Torsional levels of methanethioic S-acid

Let φ be the O–C–S–H dihedral angle of methanethioic S-acid (SMILES O=CS). In cm⁻¹, on 2π-periodic functions,

H = −F d²/dφ² + V, F = 11.8, V = 1729 − 76 cos φ − 1566 cos 2φ − 87 cos 3φ.

V was fitted to CCSD(T)/def2-TZVPP energies along a relaxed scan (rms error 6 cm⁻¹), and F to the inverse reduced moment of inertia; the rounded numbers define H. Let E₀ < E₁ < … be the levels whose states are even in φ. Bound the ground level E₀ and the spacings above it, and find what they prove about the shape of methanethioic S-acid. All claims are about this model, not about experiment.

Bounds, including derived ones, the tabulated min U and any figure marked "at least", are rounded outwards (lower ones down, upper ones up). Percentages come from the printed numbers.

Between 0° and 180°, V peaks at 88° (3297.7). The well at 0° has V = 0.00 and V″ = 7123.0, so its harmonic quantum is √(2·11.8·7123.0) = 410.00 and its harmonic ground level 205.00. The well at 180° has V = 326.00 and V″ = 5405.0, so its harmonic quantum is √(2·11.8·5405.0) = 357.15 and its harmonic ground level 504.58.

For any S(φ), Barta's inequality with exp S gives E₀ ≥ min U, where U = V − 11.8(S″ + S′²). A cosine series S makes U a polynomial in cos φ, whose minimum is checked by Sturm's theorem.

S = 13.8 cos φ gives U ≈ 605.4 + 86.8 cos φ − 442.4 cos 2φ − 87.0 cos 3φ, with the minima 162.8 at 0° and 163.2 at 180°.

S = 13.83 cos φ + 0.806 cos 2φ gives a U with the minima 200.824 at 10° and 200.849 at 180°.

S = 14.7149 cos φ + 0.81791 cos 2φ − 0.10015 cos 3φ gives a U with the minima 201.6052 at 0°, 201.6055 at 17° and 201.6055 at 180°.

cosines in S | best min U found | distance to the upper bound 201.622766, relative to the zero-point energy 202 | time
1 | 162.8 | 19% | 80 ms
2 | 200.82 | 0.40% | 100 ms
3 | 201.605 | 0.0088% | 200 ms
4 | 201.62224 | 0.00026% | 300 ms

Excited levels need another argument. Keep cos mφ for m ≤ M. Within the omitted waves H ≥ 11.8m², and only the first 3 of them couple back, so a finite matrix bounds every level from below. That floor passes E₁ only from m ≈ √(502.1/11.8) = 6.5. The upper ends are Ritz values, and the results after this table use M = 24. Rows that would repeat the one above are left out.

M | E₀ | E₁ | time
4 | [−187, 326] | [14, 599] | 6 ms
8 | [182, 208] | [470, 505] | 8 ms
12 | [201.56, 201.69] | [502.056, 502.093] | 9 ms
16 | [201.62268, 201.62293] | [502.076466, 502.076492] | 10 ms
20 | [201.622765, 201.622766] | [502.076476, 502.076477] | 10 ms

In this table Barta's bound with 4 cosines is passed at M = 16. The lowest harmonic level, 205.00, is too high by at least 3.3.

With E₁ in [502.076476, 502.076477], the spacing E₁ − E₀ is 300.45 to 300.46. The same truncation works in the other sector, where the bounds are subtracted before rounding. Among sin mφ, the lowest level is 396.26 to 396.27 above E₀. E₀ is about 3096.1 below the lowest peak, at 88°.

Which levels belong to the well at 180°? A Ritz vector's residual, over the certified distance to the neighbouring levels, bounds the error in any probability (Davis–Kahan), here by 2×10⁻⁶. The weights from 88° to 180°, with its symmetric images, are:

level | energy | weight
E₀ | [201.622765, 201.622766] | ≤ 0.001
E₁ | [502.076476, 502.076477] | ≥ 0.999

So E₁ is the first of these levels to lie mostly in that range, and it is below the well's rim, 3297.7. That conformer of methanethioic S-acid is 300.45 to 300.46 cm⁻¹ above the ground level. Against the well at 0°, the minima alone would say 326.00, and the harmonic levels 299.58.

Gaps and ratios use the printed bounds unless stated. Intermediate decimals and uncertified values are each rounded from full precision, but the harmonic levels and the differences between wells use the printed ones.